Casimir bounds for spins 1/2 and 3/2 on a 10-site fragment of the square lattice

Sites 1…5, 7, 8, 10 have spin s = 1/2; sites 6, 9 have spin s = 3/2. H = Σ J Sᵢ·Sⱼ over 12 bonds:
J = 1 on 1–2, 1–4, 2–3, 2–5, 3–6, 4–5, 4–8, 5–6, 5–9, 6–7, 8–9, 9–10
Bound E₀, the lowest of its 4096 energies, by splitting H into solvable pieces.

Bounds are rounded outwards (lower ones down, upper ones up). Gaps, the slack and its shares come from the printed numbers.

If H is a sum of pieces, E₀ is at least the sum of their lowest eigenvalues. S(A) sums the spins on the sites A, so S(A)² = Σ s(s+1) + 2Σ Sᵢ·Sⱼ. Two such spins of sizes a and b, coupled to c (written a ⊗ b → c), have S(A)·S(B) = [c(c+1) − a(a+1) − b(b+1)]/2. Images are under (2 4)(3 8)(6 9)(7 10).

Minimizing each bond, E₀ ≥ −6×(1/2)×(1/2 + 1) − 6×(1/2)×(3/2 + 1) = −12. That would need S₅·S(2,4,6,9) = −2×0.75 − 2×1.25 = −4, below its minimum −2.5.

A star is a site with some of its neighbours. A linear program shares the couplings among stars:
  S₅·S(2,4,6,9) ≥ −(1/2)×(4 + 1) = −2.5
  S₁·S(2,4) ≥ −(1/2)×(1 + 1) = −1
  S₃·S(2,6) ≥ −(1/2)×(2 + 1) = −1.5; likewise S₈·S(4,9)
  S₆·S₇ ≥ −(1/2)×(3/2 + 1) = −1.25; likewise S₉·S₁₀
So E₀ ≥ −2.5 − 1 − 2×1.5 − 2×1.25 = −9. Bicliques such as S(1,5)·S(2,4) gain nothing.

Any state's mean energy bounds E₀ from above. A collinear state with 2, 4, 6, 9 down satisfies every bond and gives −6×0.75 − 6×0.25 = −6. In a coupled state Sᵢ acts as gᵢS(A) (projection theorem), with g = 1 at first. Joining A to B adds the energy K times the product S(A)·S(B), where K = Σ J gᵢgⱼ over the bonds between them:
  Align S(1,5) to 1: g = 1/2.
  S₆ with S₇, 3/2 ⊗ 1/2 → 1: product (2 − 3.75 − 0.75)/2 = −1.25, K = 1, energy −1.25; g scales by (3.75 − 1.25)/2 = 5/4 and −1/4.
  S₉ with S₁₀, 3/2 ⊗ 1/2 → 1: product (2 − 3.75 − 0.75)/2 = −1.25, K = 1, energy −1.25; g scales by (3.75 − 1.25)/2 = 5/4 and −1/4.
  S₄ with S(9,10), 1/2 ⊗ 1 → 3/2: product (3.75 − 0.75 − 2)/2 = 0.5, K = 0, energy 0; g scales by (0.75 + 0.5)/3.75 = 1/3 and 2/3.
  S₂ with S(6,7), 1/2 ⊗ 1 → 3/2: product (3.75 − 0.75 − 2)/2 = 0.5, K = 0, energy 0; g scales by (0.75 + 0.5)/3.75 = 1/3 and 2/3.
  S(2,6,7) with S₃, 3/2 ⊗ 1/2 → 1: product (2 − 3.75 − 0.75)/2 = −1.25, K = 1×(1/3) + 1×(5/6) = 7/6, energy −35/24; g scales by (3.75 − 1.25)/2 = 5/4 and −1/4.
  S(4,9,10) with S₈, 3/2 ⊗ 1/2 → 1: product (2 − 3.75 − 0.75)/2 = −1.25, K = 1×(1/3) + 1×(5/6) = 7/6, energy −35/24; g scales by (3.75 − 1.25)/2 = 5/4 and −1/4.
  S(2,3,6,7) with S(4,8,9,10), 1 ⊗ 1 → 2: product (6 − 2 − 2)/2 = 1, K = 0, energy 0; g scales by 1/2 and 1/2.
  S(1,5) with S(2,3,4,6…10), 1 ⊗ 2 → 1: product (2 − 2 − 6)/2 = −3, K = 4×1×(5/24)×(1/2) + 2×1×(1/2)×(25/48) = 0.9375, energy −2.8125.
So E₀ ≤ −2×1.25 − 2×35/24 − 2.8125 = −395/48, with S = 1.

method | certified E₀ | relative gap to −8.5617
12 bonds | ≥ −12.0000 | 40%
+ 30 stars | ≥ −9.0000 | 5.1%
+ 3 bicliques | ≥ −9.0000 | 5.1%
+ mixtures of S(A)², S(B)², S(A)·S(B) (0.5 s) | ≥ −9.0000 | 5.1%
SDP, ⟨O†O⟩ ≥ 0 for O linear in the spins (25 moments, <0.1 s) | ≥ −14.5624 | 70%
SDP, O quadratic (388 moments, 0.2 s) | ≥ −8.5908 | 0.34%
collinear | ≤ −6.0000 | 30%
coupled | ≤ −8.2291 | 3.9%
diagonalization (blocks ≤ 201, <0.1 s) | −8.5618 to −8.5617 | 0

Uncertified ⟨Sᵢ·Sⱼ⟩, averaged over images, in the ground state (coupled state in brackets): −0.46 (−0.31) on 1–2, −0.31 (−0.42) on 2–3, −0.29 (−0.31) on 2–5, −1.13 (−1.04) on 3–6, −0.86 (−0.78) on 5–6, −1.23 (−1.25) on 6–7. The last split's slack, −8.5617 + 9 = 0.4383, divides among its pieces by how far their means in that state (from unrounded correlations) exceed their minima:
piece | mean | minimum | share with images
S₅·S(2,4,6,9) | −2.298 | −2.5 | 46%
S₃·S(2,6) | −1.446 | −1.5 | 25%
S₁·S(2,4) | −0.919 | −1 | 18%
S₆·S₇ | −1.226 | −1.25 | 11%

Diagonalization finds S = 1 for the ground state. It puts other total spins, led by 0, above −7.7735, so at least 0.7882 higher.